Is there a complete gap above band 5 of a hexagonal lattice with plane group p6mm?

An atom in the infinite continuum has H = −∇² + V with

V = 4 [cos(3x − 2y) + cos(3x − y) + cos(2x − 3y) + cos(2x + y) + cos(x − 3y) + cos(x + 2y)].

The coordinates are the phases bᵢ·r of the cell's reciprocal basis, so ∇² = ∂x² + ∂x∂y + ∂y², with energies in units of ħ²b₁²/2m. Reciprocal vectors G = (h, j) have integer entries, and |G|² = h² + hj + j². Bound Δ = min E₆(k) − max E₅(k), over the whole Brillouin zone of the primitive cell.

Bounds are rounded outwards (lower ones down, upper ones up), and squared distances are rounded up. Percentages and bounds on Δ come from the printed numbers, unless marked “before rounding” or “by slope”.

Term by term V ≥ −(4×6) = −24, and subdividing the cell proves V ≥ v = −12.1. Treated as separate oscillators (uncertified), the wells give no gap above band 5, to the digits shown.

well at (in units of π) | per primitive cell | V | curvatures κ | quanta √(2κ) | lowest level
(2/3, 4/3) | 2 | −12.0 | 42.0, 42.0 | 9.17, 9.17 | −2.8
(0, 0.41) | 6 | −10.5 | 15.0, 58.7 | 5.48, 10.8 | −2.4
(0, 1) | 3 | −8.0 | 20.0, 36.0 | 6.32, 8.49 | −0.6

Symmetry and time reversal leave 1/12 of the zone, a triangle with corners Γ = (0, 0), M = (1/2, 0) and K = (1/3, 1/3), where |k|² ≤ 1/3. Plane waves up to a cutoff give upper bounds. On the rest H(k) ≥ d(G) = (|G| − |k|max)² − 12.1. If every d exceeds −2.5, subtracting Σ V|G⟩⟨G|V/(d + 2.5) over them (Schur) gives a lower matrix, whose levels below −2.5 are lower bounds at every k. Where a coarse search puts the edges, the two matrices give:

G² up to | waves | least d | E₅ at Γ | E₆ at Γ
3 | 13 | (√4 − 0.577)² − 12.1 ≈ −10.1 | ≤ −0.23, no lower bound | ≤ 0.01, no lower bound
4 | 19 | (√7 − 0.577)² − 12.1 ≈ −7.8 | ≤ −0.58, no lower bound | ≤ −0.58, no lower bound
13 | 55 | (√16 − 0.577)² − 12.1 ≈ −0.4 | [−5.94, −3.58] | [−5.65, −2.11]
27 | 97 | (√28 − 0.577)² − 12.1 ≈ 10.1 | [−4.07, −3.87] | [−2.68, −2.52]
49 | 187 | (√52 − 0.577)² − 12.1 ≈ 31.9 | [−3.9562, −3.9546] | [−2.5927, −2.5895]
81 | 301 | (√84 − 0.577)² − 12.1 ≈ 61.7 | [−3.95562, −3.95559] | [−2.59153, −2.59145]

With 301 waves, the symmetry points and corners show that Δ ≤ −2.59 + 3.96 = 1.37:

k | levels for V = 0 | lower bands, roughly | E₅ | E₆
Γ | 0, 1 (×6) | −4.5, −4.0, −4.0, −4.0 | [−3.96, −3.95] | [−2.60, −2.59]
M | 1/4 (×2), 3/4 (×2), 7/4 (×4) | −4.5, −4.0, −4.0, −4.0 | [−3.96, −3.95] | [−2.58, −2.57]
K | 1/3 (×3), 4/3 (×3) | −4.5, −4.0, −4.0, −4.0 | [−3.97, −3.96] | [−2.57, −2.56]

In between, use that H(k) − |k|² is affine in k. Cut the domain into six cells and freeze the five lowest states of each centre. Their top Ritz value is at least E₅ and convex in k, so the corners prove E₅ ≤ −3.92, as the two worst cells each keep the better bound that the same test gave on a larger cell, from which they were cut:

corners | top Ritz value there | bound kept from a larger cell
Γ, (1/4, 0), (1/12, 1/12) | −3.93, −3.94, −3.95 | –
(1/12, 1/12), (1/4, 0), (1/6, 1/6) | −3.95, −3.95, −3.95 | –
(1/6, 1/6), (1/3, 1/12), K | −3.94, −3.95, −3.91 | −3.92 on (1/6, 1/6), M, K
(1/4, 0), (1/3, 1/12), (1/6, 1/6) | −3.95, −3.95, −3.95 | –
(1/4, 0), M, (1/3, 1/12) | −3.94, −3.93, −3.95 | –
(1/3, 1/12), M, K | −3.94, −3.94, −3.91 | −3.92 on (1/6, 1/6), M, K

For E₆, cut the domain afresh, and in each cell add to the lower matrix a large multiple of the projector on the centre's five lowest states. That has rank five, so the least eigenvalue μ is still at most E₆. For any point c, μ − |k − c|² is concave in k, so its least value at the corners bounds the whole cell. With rounded entries this gives E₆ ≥ −2.63:

corners | μ there | c | squared distance to c | least difference
Γ, (1/4, 0), (1/12, 1/12) | −2.61, −2.60, −2.60 | (0.11, 0) | 0.02, 0.02, 0.01 | −2.63
(1/12, 1/12), (1/4, 0), (1/6, 1/6) | −2.60, −2.60, −2.59 | (0.17, 0.04) | 0.01, 0.01, 0.02 | −2.61
(1/6, 1/6), (1/3, 1/12), K | −2.60, −2.59, −2.60 | (0.25, 0.25) | 0.03, 0.03, 0.03 | −2.63
(1/4, 0), (1/3, 1/12), (1/6, 1/6) | −2.60, −2.59, −2.59 | (0.25, 0.04) | 0.01, 0.02, 0.02 | −2.61
(1/4, 0), M, (1/3, 1/12) | −2.60, −2.60, −2.59 | (0.38, 0) | 0.02, 0.02, 0.01 | −2.62
(1/3, 1/12), M, K | −2.59, −2.60, −2.60 | (0.42, 0.17) | 0.03, 0.03, 0.03 | −2.63

Conversely, E₅ ≥ −3.95562 at Γ and E₆ ≤ −2.59145 there too, so Δ ≤ 1.36417. The slack is the distance to that, as a share of its size. Now bisect the worst cell repeatedly, each half keeping its parent's bound if that is better. Here the corner values and distances aren't rounded. For comparison, the last column uses only that √(E + 12.1) has slope at most 1 in k, with at least as many cells.

cells | max E₅ ≤ | min E₆ ≥ | Δ ≥ | slack | time | Δ ≥, by slope
1 + 1 | −3.80 | −2.75 | 1.05 | 23% | 86 ms | −2.74
6 + 6 | −3.922 | −2.618 | 1.304 | 4.4% | 0.6 s | −0.60
24 + 24 | −3.9521 | −2.5931 | 1.3590 | 0.38% | 2.4 s | 0.38
100 + 100 | −3.95559 | −2.59153 | 1.36406 | 0.0081% | 9.1 s | 0.88

So 1.36406 ≤ Δ ≤ 1.36417, and the gap is complete. Before rounding, the cutoff's uncertainty in the two levels behind the upper bound makes up nearly all of this interval. Discarding the cells whose bounds rule them out puts the maximum within 0.15 of Γ and the minimum within 0.096 of Γ, up to symmetry.

The same proof at other depths gives:

V scaled by | max E₅ | min E₆ | Δ
0.25 | [0.71, 0.72] | [0.70, 0.71] | [−0.02, 0.00]
0.5 | [−0.67, −0.66] | [0.00, 0.01] | [0.66, 0.68]
0.75 | [−2.21, −2.20] | [−1.07, −1.06] | [1.13, 1.15]
1 | [−3.95562, −3.95559] | [−2.59153, −2.59145] | [1.36406, 1.36417]